Enclosing the natural occupation numbers of 2-borylfuran

2-Borylfuran, C₄H₅BO, is the planar ring O–C(BH₂)–CH–CH–CH, numbered 1 to 5 in that order, with B6 on C2. The ring atoms lie on a circle in the yz plane, with z pointing from its centre to O1 and numbers increasing from +z towards +y, and outside bonds are radial (120° angles within substituents). It has O1–C2 = 1.37, C2–C3 = 1.40, C3–C4 = 1.42, C4–C5 = 1.38, C5–O1 = 1.33, C2–B6 = 1.51, B–H = 1.19 and C–H = 1.09 Å. Ĥ is the Coulomb Hamiltonian of 6 π electrons (36 more are frozen) in 6 orbitals: π₁² π₂² π₃² of Hartree–Fock (RHF) in cc-pVDZ, and the 3 virtual π combinations closest to the STO-3G space. Its rounded integrals define a finite-basis problem, not the continuum one. Energies are in mEh, with totals counted from E(RHF) = −253.906 Eh. The Fock levels are π₁ −641 (62% on O1), π₂ −400, π₃ −327 (37% on C2), π₄ 150 (47% on B6), π₅ 303 and π₆ 384 (33% on C2). Percentages are uncertified weights of orbitals on atoms and, below, of vectors in excitations i → a of the RHF determinant (only the largest are listed).

ψ is the lowest of 175 ¹A′ states (in Cs), and n₁ ≥ … ≥ n₆ are the eigenvalues of its spin-summed one-electron density matrix. Given sharp floors L under its energy and β under the next level, bound them from the energies E and occupations of trial states φ: the normalized Møller–Plesset wavefunctions through a given order. Bounds are rounded outwards. Widths are taken from the printed bounds; other table entries, intermediate steps and diagnostics use unrounded values.

As an exception, sums of occupations come from their rounded bounds. The margin (±) from Weyl's inequality is rounded up.

The second ¹A′ level (48% π₃ → π₄), rounded down, is β = 220. A verified Cholesky factorization of Ĥ − β plus a rank-one term proves that only ψ lies below it (this step needs the whole matrix, and is not timed below). A converged Temple bound gives L ≈ −47.943. By Eckart, the angle between φ and ψ has sin²θ ≤ (E − L)/(β − L). Half of any orbital's occupation is a probability, sin²α, and no measurement separates two states by more than their angle, so α moves by at most θ. By min–max this holds for each n_k.

Order 2 lies 2.1150 above L, so θ ≤ arcsin √(2.1150/267.943) ≈ 0.08897. Its n₄ = 0.0485 has α = 0.1563, so ψ's lies between 2 sin²(0.1563 − θ) and 2 sin²(0.1563 + θ), in [0.009, 0.118]. Its n₃ = 1.9558 has α = 1.4216, so ψ's lies between 2 sin²(1.4216 − θ) and 2 sin²(1.4216 + θ), in [1.888, 1.993]. Weyl's inequality with the trace distance gives only n₄ = 0.0485 ± 0.178, which does not even prove it positive. The last column divides by the uncertified true n₄ = 0.0742.
φ | dimension | ms to find φ | E − L | θ ≤ | true θ (uncertified) | n₃ of φ | of ψ | n₄ of φ | of ψ | width/n₄
RHF | 1 | <0.1 | 47.9 | 0.437 | 0.25 | 2 | [1.642, 2] | 0 | [0, 0.358] | 4.8
order 1 | 55 | 0.3 | 8.76 | 0.182 | 0.12 | 1.9767 | [1.836, 2] | 0.0261 | [0, 0.171] | 2.3
order 2 | 165 | 0.5 | 2.12 | 0.0890 | 0.059 | 1.9558 | [1.888, 1.993] | 0.0485 | [0.009, 0.118] | 1.5
order 3 | 175 | 0.6 | 0.543 | 0.0451 | 0.030 | 1.9436 | [1.910, 1.970] | 0.0611 | [0.033, 0.096] | 0.85
order 4 | 175 | 0.7 | 0.138 | 0.0228 | 0.015 | 1.9371 | [1.920, 1.952] | 0.0677 | [0.052, 0.086] | 0.46
order 6 | 175 | 0.9 | 0.00793 | 0.00545 | 0.0036 | 1.9320 | [1.9279, 1.9359] | 0.0728 | [0.0687, 0.0770] | 0.11
order 8 | 175 | 1 | 0.000366 | 0.00117 | 0.00075 | 1.9308 | [1.9299, 1.9317] | 0.0739 | [0.0730, 0.0749] | 0.026

With order 8's θ ≤ 0.00117:
occupation | φ's natural orbital | in φ | α | in ψ
n₁ | 91% π₁ | 1.9917 | 1.5065 | [1.99143, 1.99204]
n₂ | 89% π₂ | 1.9531 | 1.4170 | [1.9523, 1.9538]
n₃ | 96% π₃ | 1.9308 | 1.3837 | [1.9299, 1.9317]
n₄ | 67% π₄ | 0.0739 | 0.1935 | [0.0730, 0.0749]
n₅ | 51% π₅ | 0.0475 | 0.1547 | [0.0467, 0.0482]
n₆ | 47% π₆ | 0.0030 | 0.0385 | [0.00279, 0.00316]

The weak occupations, from n₄ on, add up to [0.1224, 0.1263], while 6 less the others gives [0.1224, 0.1264]. Between 0.02 and 1.98, a common rule for choosing active orbitals, lie n₂ to n₅, and provably no others. Lowering L by 0.1 would widen n₄ to [0.060, 0.090], by 1 to [0.034, 0.127] and by 10 to [0, 0.282].